CN¹²⁺ at a bond length of 1: a lower bound from the local energy, built term by term

An electron moves around two fixed nuclei on the z axis: A, of charge 7, at z = −0.5, and B, of charge 6, at z = 0.5. Its distances are a from A and b from B. E is the ground-state energy. In atomic units, without the constant Coulomb energy between A and B,
  H = −∇²/2 + V, with V = −7/a − 6/b.
A large variational calculation gives E ≈ −30.5451 (computed), and the continuum starts at 0. The task is to prove a lower bound without a basis set.

The configurations are |a − b| ≤ 1 ≤ a + b. Let c = (a² + b² − 1)/(2ab), the cosine of the angle between the directions to A and B. The lowest state is unique and has no nodes, so it is a function of a and b. With Δ = ∇²,
  |∇a|² = 1, |∇b|² = 1, ∇a·∇b = c, Δa = 2/a, Δb = 2/b.

The local energy of φ = exp(−S) is
  W = Hφ/φ = V + ΔS/2 − |∇S|²/2.
For any state ψ of this form, integration by parts gives ⟨ψ|H − W|ψ⟩ = ∫|∇ψ − ψ∇φ/φ|²/2 ≥ 0, so E ≥ inf W (Barta's inequality). Here S must be finite inside the region. It may have cusps, but no kink across a surface, which would add a delta function to W. W is concave in the coefficients of S, so optimizing them is a convex problem with one constraint for each configuration, and only a few constraints are active. Adding a multiple of f to S changes W at the rate Δf/2 − ∇S·∇f. It can raise the best bound by at most its coefficient times the sum of these rates, weighted by the active constraints' Lagrange multipliers. Limits are for ε → 0⁺. Where W diverges, the constraint is that its leading coefficient is not negative, and the rates are those of that coefficient. The rates use the printed coefficients. Multipliers and optimized values are only computed. The multipliers add up to 1, apart from those where W diverges, and negligible ones are left out. “Proved” means that W ≥ the bound, with its denominators cleared, was verified rigorously for all configurations by Bernstein subdivision. Proved bounds are rounded down, and the gaps and their percentages come from the bounds and E as printed.

Start with S = αa + βb, for which
  W = (α − 7)/a + (β − 6)/b − α²/2 − β²/2 − αβc.
With β = 6 and α = 7, E ≥ −85 is proved, which leaves a gap of 54 to the computed E.
At the optimum, the active constraints are:
  (1) a = 0.2, b = 1.2 (on the axis, on the side of A): W = −α²/2 − αβ − β²/2 + 5α + 5β/6 − 40, multiplier 1
  (2) a = 1 + ε, b = ε (at B): εW → β − 6, multiplier 12
  (3) a = ε, b = 1 + ε (at A): εW → α − 7, multiplier 8
Constraint (1) lies on a = b − 1, where
  W = (β − 6)/b − (α + β)²/2 + (α − 7)/(b − 1).

Each new term comes from a scan of simple ones, with constants sized from the variational wave function. Every candidate in turn is added, with all the coefficients roughly optimized, and one is picked by how much of the gap it closes, with a penalty for a long Δf. The other candidates shown are sampled afterwards, favouring those that gain, but leaving out any that beat it or nearly tie. Pairs of the candidates shown are tried too, though some may be skipped. A pair is kept only if it looks clearly better than those tried that include the term picked and have no tiny coefficient. The search also tries dropping a term that it added earlier, or changing any constant in it. These tries are reported only when they are adopted.

Round 1. About 18 candidates are tried for a term γf, including these:
  f = (a − b)⁶, Δf = 12(a − b)⁵/a − 12(a − b)⁵/b + 60(1 − c)(a − b)⁴.
  f = ln(0.3 + b), Δf = 2/(b(0.3 + b)) − 1/(0.3 + b)².
  f = (a − b)², Δf = 12 − 4a/b − 4b/a − 4c.
  f = ln(3 + a + b), Δf = 2/(a(3 + a + b)) + 2/(b(3 + a + b)) − 2(1 + c)/(3 + a + b)².
With all the coefficients optimized again:
  f | rates at (1), (2), (3) | weighted sum | best γ | bound
  (a − b)⁶ | −25, −6, −6 | −150 | −0.54 | −41
  ln(0.3 + b) | −8.3, 3.3, 0 | 31 | no gain (meaning under about 1% of what is left to gain)
  (a − b)² | −8.3, −2, −2 | −48 | −1.5 | −33
  ln(3 + a + b) | −4.7, 0.25, 0.25 | 0.3 | no gain
Keep (a − b)², so that S = αa + βb + γ(a − b)².
With γ = −1.46, β = 3.1 and α = 4.4, E ≥ −33.2 is proved, which leaves a gap of 2.7.
At the optimum, the active constraints are:
  (1) a = 0.138, b = 1.004 (on the side of A): multiplier 0.96
  (2) a = 1.07, b = 0.07 (on the axis, on the side of B): multiplier 0.04
Constraint (2) lies on a = 1 + b, where
  W = (β − 2γ − 6)/b − (α + β)²/2 + (α + 2γ − 7)/(1 + b).

Round 2. About 17 candidates are tried for a term δf, including these:
  f = a/(a + b), Δf = 2/(a(a + b)) − 2(2 + c)/(a + b)² − 2a/(b(a + b)²) + 4a(1 + c)/(a + b)³.
  f = b²/(0.3 + b²), Δf = 6/(0.3 + b²) − 14b²/(0.3 + b²)² + 8b⁴/(0.3 + b²)³.
  f = (a − b)²/(2 + (a − b)²), Δf = 4(2 − 9a² + 18ab − 9b² + a⁴ − 4a³b + 6a²b² − 4ab³ + b⁴)/(ab(2 + a² − 2ab + b²)³).
  f = (a − b)³, Δf = −6a²/b + 30a + 6b²/a − 30b − 12ac + 12bc.
  f = (a − b)⁶.
  f = ab/(a + b), Δf = −2(ab − a⁴ − a³b − ab³ − b⁴)/(ab(a + b)³).
With all the coefficients optimized again:
  f | rates at (1), (2) | weighted sum | best δ | bound
  a/(a + b) | −0.41, −4.6 | −0.58 | no gain
  b²/(0.3 + b²) | −0.45, 6.1 | −0.19 | −0.74 | −32.98
  (a − b)²/(2 + (a − b)²) | −0.28, −5.9 | −0.50 | −4.3 | −31.24
  (a − b)³ | −3.5, −40 | −5.0 | −0.50 | −31.04
  (a − b)⁶ | 14, −80 | 10 | 0.13 | −31.99
  ab/(a + b) | −0.47, 5.3 | −0.24 | −0.45 | −33.01
Keep (a − b)³, so that S = αa + βb + γ(a − b)² + δ(a − b)³.
With δ = −0.5, γ = −1.59, β = 1.86 and α = 5.35, E ≥ −31.06 is proved, which leaves a gap of 0.51.
At the optimum, the active constraints are:
  (1) a = 0.198, b = 0.948 (on the side of A): multiplier 0.72
  (2) a = 0.075, b = 1.075 (on the axis, on the side of A): multiplier 0.23
  (3) a = 1.01, b = 0.14 (on the side of B): multiplier 0.05

Round 3. About 15 candidates are tried for a term ηf, including these:
  f = b²/(1 + b²), Δf = −2(b² − 3)/(1 + b²)³.
  f = ln(1 + b), Δf = 2/(b(1 + b)) − 1/(1 + b)².
  f = ln(a + b), Δf = 2/(a(a + b)) + 2/(b(a + b)) − 2(1 + c)/(a + b)².
  f = ab/(a + b).
  f = ab, Δf = 2a/b + 2b/a + 2c. It makes ε²W → −2η² at a = 1/ε + 1, b = 1/ε, so η = 0.
  f = (a − b)²/(0.5 + (a − b)²), Δf = 4(1 − 9a² + 18ab − 9b² + 2a⁴ − 8a³b + 12a²b² − 8ab³ + 2b⁴)/(ab(1 + 2a² − 4ab + 2b²)³).
  f = a/(a + b).
With all the coefficients optimized again:
  f | rates at (1), (2), (3) | weighted sum | best η | bound
  b²/(1 + b²) | 0.74, −3.2, 1.2 | −0.14 | −0.23 | −31.03
  ln(1 + b) | 0.83, −3.1, 0.65 | −0.083 | −0.18 | −31.04
  ln(a + b) | −0.56, −1.6, −0.94 | −0.82 | −0.19 | −30.89
  ab/(a + b) | −1.83, 4.67, 0.232 | −0.23 | −0.13 | −31.02
  (a − b)²/(0.5 + (a − b)²) | 1.3, −5.5, −2.1 | −0.43 | −0.73 | −30.82
  a/(a + b) | −2.0, 4.0, −0.38 | −0.54 | −0.064 | −31.02
Keep (a − b)²/(0.5 + (a − b)²), so that S = αa + βb + γ(a − b)² + δ(a − b)³ + η(a − b)²/(0.5 + (a − b)²).
With η = −0.73, δ = −0.3, γ = −1.314, β = 2.2 and α = 4.975, E ≥ −30.82 is proved, which leaves a gap of 0.27.
At the optimum, the active constraints are:
  (1) a = 0.164, b = 0.984 (on the side of A): multiplier 0.657
  (2) a = 0.075, b = 1.075 (on the axis, on the side of A): multiplier 0.19
  (3) a = 0.35, b = 0.79 (on the side of A): multiplier 0.15
  (4) a = 1.07, b = 0.1 (on the side of B): multiplier 0.003

Round 4. About 14 candidates are tried for a term ζf, including these:
  f = (a − b)²/(0.2 + (a − b)²), Δf = 10(1 − 18a² + 36ab − 18b² + 5a⁴ − 20a³b + 30a²b² − 20ab³ + 5b⁴)/(ab(1 + 5a² − 10ab + 5b²)³).
  f = ln(a² + b²), Δf = 4(1 + a² + b²)/(a² + b²)².
  f = ln(0.5 + a + b), Δf = 2/(a(0.5 + a + b)) + 2/(b(0.5 + a + b)) − 2(1 + c)/(0.5 + a + b)².
  f = ab/(a + b).
  f = a/(a + b).
  f = ln(a + b).
With all the coefficients optimized again:
  f | rates at (1), (2), (3), (4) | weighted sum | best ζ | bound
  (a − b)²/(0.2 + (a − b)²) | −0.35, −3.4, 4.6, −2.5 | −0.19 | −0.092 | −30.808
  ln(a² + b²) | 1.5, −11, 5.6, −8.2 | −0.29 | −0.024 | −30.813
  ln(0.5 + a + b) | −0.33, −0.79, −0.058, −1.5 | −0.38 | −0.41 | −30.651
  ab/(a + b) | −1.3, 4.7, −2.0, 2.0 | −0.26 | −0.14 | −30.793
  a/(a + b) | −1.3, 4.0, −3.3, −1.8 | −0.59 | −0.11 | −30.769
  ln(a + b) | −0.71, −1.6, −0.21, −2.5 | −0.81 | −0.19 | −30.661
Keep ln(0.5 + a + b), so that S = αa + βb + γ(a − b)² + δ(a − b)³ + η(a − b)²/(0.5 + (a − b)²) + ζ ln(0.5 + a + b).
With ζ = −0.41, η = −0.73, δ = −0.3, γ = −1.315, β = 2.469 and α = 5.22, E ≥ −30.656 is proved, which leaves a gap of 0.11.
At the optimum, the active constraints are:
  (1) a = 0.137, b = 1.137 (on the axis, on the side of A): multiplier 0.364
  (2) a = 0.09, b = 0.91 (between A and B, on the side of A): multiplier 0.28
  (3) a = 0.41, b = 0.85 (on the side of A): multiplier 0.2
  (4) a = 0.23, b = 1.05 (on the side of A): multiplier 0.15
  (5) a = 1.13, b = 0.16 (on the side of B): multiplier 0.006

Round 5. About 9 candidates are tried for a term κf, including these:
  f = (a − b)²/(0.2 + (a − b)²).
  f = ab/(a + b).
  f = a/(a + b).
  f = (a − b)⁶.
  f = ln(1 + b).
With all the coefficients optimized again:
  f | rates at (1), (2), (3), (4), (5) | weighted sum | best κ | bound
  (a − b)²/(0.2 + (a − b)²) | −1.8, −0.71, 3.6, −0.24, −1.5 | −0.18 | −0.089 | −30.642
  ab/(a + b) | −0.50, 2.7, −2.2, −2.4, −1.1 | −0.23 | no gain
  a/(a + b) | −0.381, 3.29, −2.81, −2.04, 0.841 | −0.080 | no gain
  (a − b)⁶ | −39, 35, 1.9, 12, −19 | −2.3 | −0.0078 | −30.639
  ln(1 + b) | −3.08, 3.96, 0.737, −0.872, −1.04 | −0.0020 | no gain
Keep (a − b)⁶, so that S = αa + βb + γ(a − b)² + δ(a − b)³ + η(a − b)²/(0.5 + (a − b)²) + ζ ln(0.5 + a + b) + κ(a − b)⁶.
With κ = −0.008, ζ = −0.41, η = −0.6, δ = −0.36, γ = −1.34, β = 2.327 and α = 5.359, E ≥ −30.641 is proved, which leaves a gap of 0.096.
At the optimum, the active constraints are:
  (1) a = 0.161, b = 1.11 (on the side of A): multiplier 0.358
  (2) a = 0.225, b = 1.05 (on the side of A): multiplier 0.31
  (3) a = 0.215, b = 0.785 (between A and B, on the side of A): multiplier 0.23
  (4) a = 0.029, b = 0.971 (between A and B, on the side of A): multiplier 0.06
  (5) a = 0.18, b = 1.11 (on the side of A): multiplier 0.04
  (6) a = 0.35, b = 0.92 (on the side of A): multiplier 0.001
  (7) a = 0.97, b = 0.03 (between A and B, on the side of B): multiplier 0.001

Round 6. About 8 candidates are tried for a term νf, including these:
  f = b²/(0.3 + b²).
  f = (a − b)²/(0.2 + (a − b)²).
  f = a/(a + b).
With all the coefficients optimized again:
  f | best ν | bound
  b²/(0.3 + b²) | no gain
  (a − b)²/(0.2 + (a − b)²) | −0.15 | −30.610
  a/(a + b) | no gain
Keep (a − b)²/(0.2 + (a − b)²), so that S = αa + βb + γ(a − b)² + δ(a − b)³ + η(a − b)²/(0.5 + (a − b)²) + ζ ln(0.5 + a + b) + κ(a − b)⁶ + ν(a − b)²/(0.2 + (a − b)²).
With ν = −0.15, κ = −0.02, ζ = −0.41, η = −0.24, δ = −0.48, γ = −1.442, β = 2.118 and α = 5.5632, E ≥ −30.613 is proved, which leaves a gap of 0.068.

In all, S = 5.5632a + 2.118b − 1.442(a − b)² − 0.48(a − b)³ − 0.24(a − b)²/(0.5 + (a − b)²) − 0.41 ln(0.5 + a + b) − 0.02(a − b)⁶ − 0.15(a − b)²/(0.2 + (a − b)²)
gives E ≥ −30.613. The gap is 0.12% of the first one, and 0.22% of the binding energy. Optimized, all the terms give −30.610, and leaving out one that was added earlier would give:
  without (a − b)²: −32.7
  without (a − b)³: −30.78
  without (a − b)²/(0.5 + (a − b)²): −30.643
  without ln(0.5 + a + b): −30.78
  without (a − b)⁶: −30.642